A Delsarte–Yudin test of the axes through a Reed–Solomon code of length 4 and dimension 3 over GF(8) as a ground state of 1/(r² + 2) on ℝP²⁷

N = 512 undirected axes in ℝ²⁸ act as classical particles. Two at an angle θ have the distance r = sin θ. The energy E sums 1/(r² + 2) over all 130816 pairs, and E₀ is its minimum. The candidate is the axes through the values of all polynomials of degree below 3 over GF(8) at 4 fixed points, with each symbol replaced by a vertex of a regular simplex in ℝ⁷ centred at 0 and the whole vector normalized.

Bounds are rounded outwards (lower ones down, upper ones up). Unlike other decimals, differences from a bound (also as percentages) use its printed value, and shares of the slack are rounded so that they add up.

Words that differ in w places have the inner product 1 − (2/7)w. Any 3 symbols determine a word, so inclusion–exclusion counts its partners as 42 at w = 2, 168 at w = 3, 301 at w = 4. For axes these inner products are squared.

With t = cos²θ, a pair has f(t) = 1/(3 − t). The zonal polynomials of ℝP²⁷ are P₁ = (28t − 1)/27, P₂ = (320t² − 60t + 1)/261, P₃ = (13056t³ − 5440t² + 480t − 5)/8091, … Decimals are calculated from unrounded values, and then rounded.
t | partners n | f | P₁ | P₂ | P₃
1/49 | 469 | 49/146 | −1/63 | −73/208887 | 0.00032643
9/49 | 42 | 49/138 | 29/189 | 1861/626661 | −0.0024052
So E/N = ½ Σ n f = 578641/6716. The candidate's structure factors S_k = 1 + Σ n P_k are S₁ = 0, S₂ = 4096/4263, S₃ = 1.0521, so it's a 1-design. Any configuration's S_k are sums of squares, and for h = Σ c_k P_k,
2E/N = 512c₀ − h(1) + Σ n (f − h) + Σ_(k≥1) c_k S_k.
A bound needs h ≤ f and c₁, c₂, … ≥ 0.

Interpolating f at its own 1/49, 1/49, 9/49, 9/49 gives Newton coefficients 49/146, 2401/21316, 0.03999479, 0.01420105, and h = 0.3374412 + 0.114371 P₁ + 0.03484669 P₂ + 0.008800604 P₃. It proves E₀/N ≥ 86.1372, and misses the candidate by (c₂S₂ + c₃S₃)/2 ≈ 0.0214.

In an ideal 2-design, the 511 partners would have Σt = 121/7, Σt² = 29/35. Radau quadrature puts them at 0 and the root of 605t − 29, that is at 0, 0.0479, with weights 150.38, 360.62. Let h touch f nearby. The divided differences of f at 0, 1/15, 1/15 are
order 0: 1/3, 15/44, 15/44
order 1: 5/44, 225/1936
order 2: 75/1936
Newton's products expand as
t = 1/28 + (27/28) P₁
t(t − 1/15) = 1/840 + (261/2240) P₁ + (261/320) P₂
So h = 109751/325248 + (98955/867328) P₁ + (3915/123904) P₂. The slack f − h = (75/1936)t(t − 1/15)²/(3 − t) is nonnegative on [0, 1). Hence E₀/N ≥ (512c₀ − h(1))/2 = (512 × 109751/325248 − 1403/2904)/2, and
86.1425 ≤ E₀/N ≤ 86.1586.

These bounds differ by 0.0161, which is 28% of the 0.0577 saved over random positions. Of the slack, 0.8% comes from t = 1/49, 4.5% from t = 9/49 and 94.7% from S₂.

Lower degrees give 86.137 (degree 1, contacts at 0.034).